Free energy of the Blume–Capel model on the bilayer trellis lattice with two types of bond

The infinite bilayer trellis lattice has sites A, B, C and D in each cell (x,y). With a bare letter meaning cell 0, the bonds of type 1 are the translates of A–A(1,0), A–C, A–C(−1,0), A–C(0,−1), B–B(1,0), B–D, B–D(−1,0), B–D(0,−1), C–C(1,0) and D–D(1,0); those of type 2 are the translates of A–B and C–D. Each site has a spin σ = +1, 0 or −1. The Boltzmann weight has a factor (10/11)^(σᵢσⱼ) for each bond of type 1, (2/3)^(σᵢσⱼ) for each bond of type 2 and 5^(σᵢ²) for each site. Z sums these weights on a box of N sites with free boundaries. Bound p = lim (ln Z)/N, which is −βf per site.

Bounds are rounded outwards (lower ones down, upper ones up), and the gaps between them come from the printed numbers.

Give the states +, 0, − independent probabilities (5/11, 1/11, 5/11) on every site. By Gibbs–Bogoliubov, p is at least any state's entropy plus its mean log weight, here 0.93477 + (10/11) ln 5, so p ≥ 2.3978.

Order the sites by y, then x, then letter, and write the weight as a product of one factor W per site, which depends on that site and on a few earlier ones, its shield. Summing over the last site turns its W into a number R(shield), and so on backwards, so each site multiplies Z by between min R and max R. Moving a positive factor from some sites in one W to their translates in another leaves p unchanged, and can make R more even. Each site is numbered 0, and its shield 1, 2, … is the first k of its list, but always includes those before the semicolon, with which it interacts.
A: C(−1,0), A(−1,0), C(0,−1); D(−1,0), B(−1,0), D(0,−1), C(1,−1)
B: A, D(−1,0), B(−1,0), D(0,−1); D(1,−1), C(−1,0), C(1,−1)
C: A, C(−1,0); B, D(−1,0), C(1,−1), D(1,−1), C(2,−1)
D: C, B, D(−1,0); D(1,−1), A, C(1,−1), D(2,−1)
Shield states are listed up to reversing all spins.

With nothing moved, only the sites that interact with site 0 matter.
A: W = (10/11)^(σ₀σ₁ + σ₀σ₂ + σ₀σ₃) · 5^(σ₀²), so R(+++) = 3.757 + 1 + 6.655 ≈ 11.41, R(++0) = R(+0+) = R(0++) = 4.13 + 1 + 6.05 = 11.18, R(+0−) = R(+−0) = R(0+−) = R(000) = 2×5.00 + 1 = 11.00, and otherwise R = 11.05.
B: W = (10/11)^(σ₀σ₂ + σ₀σ₃ + σ₀σ₄) · (2/3)^(σ₀σ₁) · 5^(σ₀²). The 41 sums run from R(0+0−) = 2×5.00 + 1 = 11.00 to R(++++) = 2.504 + 1 + 9.983 ≈ 13.49.
C: W = (10/11)^(σ₀σ₁ + σ₀σ₂) · 5^(σ₀²), so R(++) = 4.13 + 1 + 6.05 = 11.18, R(+0) = R(0+) = 4.55 + 1 + 5.50 = 11.05, R(+−) = R(00) = 2×5.00 + 1 = 11.00.
D: W = (10/11)^(σ₀σ₂ + σ₀σ₃) · (2/3)^(σ₀σ₁) · 5^(σ₀²), so R(+++) = 2.75 + 1 + 9.08 = 12.83, R(++0) = R(+0+) = 12.28, R(++−) = R(+00) = R(+−+) = 11.83, R(+0−) = R(+−0) = 11.48, R(+−−) = 11.23, R(0++) = 11.18, R(0+0) = R(00+) = 11.05, R(0+−) = R(000) = 2×5.00 + 1 = 11.00.
Hence, rounding outwards, 11.00 × 11.00 × 11.00 × 11.00 ≤ e^(4p) ≤ 11.42 × 13.49 × 11.19 × 12.83, and 2.397 ≤ p ≤ 2.502.

At k = 2, move factors from 1 of D to 0 of C and 2,3 of B to 0,2 of D.
A: W = (10/11)^(σ₀σ₁ + σ₀σ₂ + σ₀σ₃) · 5^(σ₀²), so R(+++) = 3.757 + 1 + 6.655 ≈ 11.41, R(++0) = R(+0+) = R(0++) = 4.13 + 1 + 6.05 = 11.18, R(+0−) = R(+−0) = R(0+−) = R(000) = 2×5.00 + 1 = 11.00, and otherwise R = 11.05.
B: W = (10/11)^(σ₀σ₂ + σ₀σ₃ + σ₀σ₄) · (2/3)^(σ₀σ₁) · 5^(σ₀²) · (16/17)^(σ₂σ₃). The 41 sums run from R(0++−) = 4.28 + 0.94 + 5.18 = 10.40 to R(++−+) = 3.22 + 1.06 + 8.77 = 13.05.
C: W = (10/11)^(σ₀σ₁ + σ₀σ₂) · 5^(σ₀²) · (24/23)^(σ₀²), so R(++) = 4.31 + 1 + 6.31 = 11.62, R(+0) = R(0+) = 4.74 + 1 + 5.74 = 11.48, R(+−) = R(00) = 2×5.217 + 1 ≈ 11.43.
D: W = (10/11)^(σ₀σ₂ + σ₀σ₃) · (2/3)^(σ₀σ₁) · 5^(σ₀²) · (23/24)^(σ₁²) · (17/16)^(σ₀σ₂), so R(+++) = 2.805 + 0.958 + 8.185 ≈ 11.95, R(++0) = 11.49, R(++−) = 11.12, R(+0+) = 11.77, R(+00) = 11.34, R(+0−) = 11.01, R(+−+) = 11.60, R(+−0) = 11.21, R(+−−) = 3.64 + 0.96 + 6.31 = 10.91, R(0++) = 11.08, R(0+0) = 11.01, R(0+−) = 11.02, R(00+) = 11.05, R(000) = 11.00.
Hence, rounding outwards, 11.00 × 10.39 × 11.43 × 10.90 ≤ e^(4p) ≤ 11.42 × 13.05 × 11.63 × 11.95, and 2.390 ≤ p ≤ 2.485.

At k = 4, move factors from 1 of B to 0 of A; 1 of D to 0 of C; 1,2 of B to 0,4 of A; 2,3 of B to 0,2 of D; 1,2 of C to 0,1 of A; 1,2 of D to 0,3 of C and 1,3 of D to 0,4 of C.
A: W = (10/11)^(σ₀σ₁ + σ₀σ₂ + σ₀σ₃) · 5^(σ₀²) · (28/27)^(σ₀²) · (30/29)^(σ₀σ₄) · (64/63)^(σ₀σ₁). The 41 sums run from R(0+−0) = 2×5.185 + 1 = 11.37 to R(+++−) = 3.826 + 1 + 7.028 ≈ 11.85.
B: W = (10/11)^(σ₀σ₂ + σ₀σ₃ + σ₀σ₄) · (2/3)^(σ₀σ₁) · 5^(σ₀²) · (27/28)^(σ₁²) · (29/30)^(σ₁σ₂) · (53/54)^(σ₂σ₃). The 41 sums run from R(+0−−) = 3.89 + 0.96 + 5.98 = 10.83 to R(+−++) = 3.08 + 1.02 + 8.38 = 12.48.
C: W = (10/11)^(σ₀σ₁ + σ₀σ₂) · 5^(σ₀²) · (14/13)^(σ₀²) · (63/64)^(σ₁σ₂) · (34/33)^(σ₀σ₃) · (29/28)^(σ₀σ₄). The 41 sums run from R(++++) = 4.674 + 0.984 + 6.010 ≈ 11.67 to R(+−++) = 5.837 + 1.016 + 5.126 ≈ 11.98.
D: W = (10/11)^(σ₀σ₂ + σ₀σ₃) · (2/3)^(σ₀σ₁) · 5^(σ₀²) · (13/14)^(σ₁²) · (54/53)^(σ₀σ₂) · (33/34)^(σ₁σ₂) · (28/29)^(σ₁σ₃). The 41 sums run from R(++−+) = 3.17 + 0.93 + 6.87 = 10.97 to R(+−−+) = 3.92 + 0.99 + 6.26 = 11.17.
Hence, rounding outwards, 11.37 × 10.83 × 11.66 × 10.97 ≤ e^(4p) ≤ 11.86 × 12.49 × 11.98 × 11.18, and 2.416 ≤ p ≤ 2.474.

Next, arbitrary moved factors are optimized for each side separately, the lower one by a local search. The upper bound is then the Markov entropy decomposition, which replaces the entropy per site by that of a site given its shield. Gaps are relative to Δ = p − 2.1716, the gain over uniformly random states, which is 0.270 at the midpoint of the best bounds.
k | shield states | p ≥ | p ≤ | gap/Δ | time
2 | 74 | 2.413 | 2.466 | 20% | 0.2 s
3 | 83 | 2.416 | 2.466 | 19% | 0.2 s
4 | 164 | 2.424 | 2.459 | 13% | 0.3 s
5 | 488 | 2.430 | 2.451 | 7.8% | 0.5 s
6 | 1,460 | 2.4383 | 2.4439 | 2.1% | 5 s
7 | 4,376 | 2.4399 | 2.4423 | 0.89% | 31 s

The Bethe approximation, 2.4407, is not excluded by the bounds. At k = 5, the upper bound is 2.502 with nothing moved, 2.493 with one-site factors, 2.452 with pairs and 2.451 with triples, as with all factors.

The local distribution that attains the k = 7 upper bound has, uncertified, ⟨σᵢσⱼ⟩ = −0.091 on type 1, ⟨σᵢσⱼ⟩ = −0.336 on type 2 and ⟨σᵢ²⟩ = 0.917, against 0, 0 and 0.909 in the product state. With the weight 5^(σᵢ²) changed to w^(σᵢ²), the bounds on p are these.
w | product state ≥ | k = 5 ≥ | k = 5 ≤
2 | 1.609 | 1.634 | 1.651
3 | 1.945 | 1.975 | 1.994
4 | 2.197 | 2.228 | 2.249
5 | 2.397 | 2.430 | 2.451
6 | 2.564 | 2.598 | 2.620
8 | 2.833 | 2.868 | 2.890
15 | 3.433 | 3.470 | 3.494